Counting the levels of NLi⁹⁺ under −3.125 at R = 0.8

An electron in ℝ³ has H = −½Δ − 7/r_A − 3/r_B in atomic units, with A and B fixed 0.8 apart. How many states, not counting spin, lie below E = −3.125?

Intervals for energies are rounded outwards (lower ends down, upper ends up). The percentage comes from the printed numbers.

The united atom, of charge 10, has n < 4 there, or 1 + 4 + 9 = 14 states. The classical phase space holds 20.3. None of this is a proof.

With ξ = (r_A+r_B)/0.8, η = (r_B−r_A)/0.8 and axial angular momentum ±m, 2r_Ar_B(H + 3.125) splits into
X = −∂(ξ²−1)∂ + m²/(ξ²−1) + (ξ²−1) − 8ξ and Y = −∂(1−η²)∂ + m²/(1−η²) + (1−η²) − 3.2η.
Its positive prefactor keeps the number of negative directions, so each pair of eigenvalues with αᵢ + βⱼ < 0 is one level under −3.125, whose united-atom name has l = j+m and n = i+l+1. On Laguerre and Legendre series X and Y are diagonal plus squares. Dropping all squares gives αᵢ ≥ 2(2i+m+1) − m²/4 − 20 and βⱼ ≥ l(l+1) − 3.2. Keeping the squares among the first N and L coefficients raises these floors, and setting the other coefficients to zero gives ceilings. That brackets the number of levels at each m:
N | L | m=0 | m=1 | m=2 | m≥3 | states | time
0 | 0 | 0–19 | 0–11 | 0–6 | 0–2 | 0–57 | 1 ms
2 | 3 | 5–15 | 3–8 | 1–3 | 0 | 13–37 | 4 ms
3 | 5 | 8–11 | 5–6 | 1 | 0 | 20–25 | 5 ms
4 | 7 | 8–9 | 5 | 1 | 0 | 20–21 | 6 ms
5 | 9 | 8 | 5 | 1 | 0 | 20 | 7 ms

Here are the eigenvalues, each certified to a unit in its last place, and the last β with which each α has a negative sum. All of them grow with m, so the first empty m ends the list.
m = 0: α = −13.22, −7.95, −2.98, 4.14, …; β = −0.71, 3.10, 6.71, 12.60, 20.56, …. −13.22 pairs up to 12.60 (1sσ to 4fσ); −7.95 pairs up to 6.71 (2sσ to 4dσ); −2.98 pairs up to −0.71 (3sσ).
m = 1: α = −13.04, −6.78, −0.18, …; β = 2.27, 6.71, 12.62, 20.58, …. −13.04 pairs up to 12.62 (2pπ to 4fπ); −6.78 pairs up to 6.71 (3pπ, 4dπ).
m = 2: α = −12.61, −5.39, …; β = 6.60, 12.67, …. −12.61 pairs up to 6.60 (3dδ).
m = 3: α = −12.0, …; β = 12.7, …. No sum is negative.
That makes exactly 8 + 2×(5 + 1) = 20 states.

Compared with the united atom, 4fπ, 4dσ, 4fσ and 4dπ have sunk below −3.125. As 20 > 14, merging the nuclei, which does bound the ground state from below, fails for excited ones. The last level in is 4dπ, in [−3.145, −3.144], and the first out is 4fδ, in [−3.112, −3.111]. Phase space was 1.5% too high.

At R = 1.6, X's last terms become 4(ξ²−1) − 16ξ, and Y's 4(1−η²) − 6.4η.
m = 0: α = −16.9, −10.9, −1.9, 9.8, …; β = −1.9, 5.4, 8.8, 14.4, 22.2, …. −16.9 pairs up to 14.4 (1sσ to 4fσ); −10.9 pairs up to 8.8 (2sσ to 4dσ); −1.9 pairs up to −1.9 (3sσ).
m = 1: α = −15.7, −7.4, 3.1, …; β = 2.9, 8.9, 14.5, 22.3, …. −15.7 pairs up to 14.5 (2pπ to 4fπ); −7.4 pairs up to 2.9 (3pπ).
m = 2: α = −14.0, −4.0, …; β = 8.3, 14.8, …. −14.0 pairs up to 8.3 (3dδ).
m = 3: α = −12.0, …; β = 14.9, …. No sum is negative.
That makes exactly 8 + 2×(4 + 1) = 18 states. From R = 0.8, the list loses 4dπ.

At R = 3.2, X's last terms become 16(ξ²−1) − 32ξ, and Y's 16(1−η²) − 12.8η.
m = 0: α = −27.7, −15.2, 1.5, 21.4, …; β = −4.2, 11.0, 17.3, 21.7, 29.2, …. −27.7 pairs up to 21.7 (1sσ to 4fσ); −15.2 pairs up to 11.0 (2sσ, 3pσ); 1.5 pairs up to −4.2 (3sσ).
m = 1: α = −22.8, −7.8, 10.7, …; β = 4.4, 17.2, 22.5, 29.4, …. −22.8 pairs up to 22.5 (2pπ to 4fπ); −7.8 pairs up to 4.4 (3pπ).
m = 2: α = −17.5, −0.5, …; β = 13.2, 23.6, …. −17.5 pairs up to 13.2 (3dδ).
m = 3: α = −12.0, …; β = 22.4, …. No sum is negative.
That makes exactly 7 + 2×(4 + 1) = 17 states. From R = 0.8, the list loses 4dπ and 4dσ.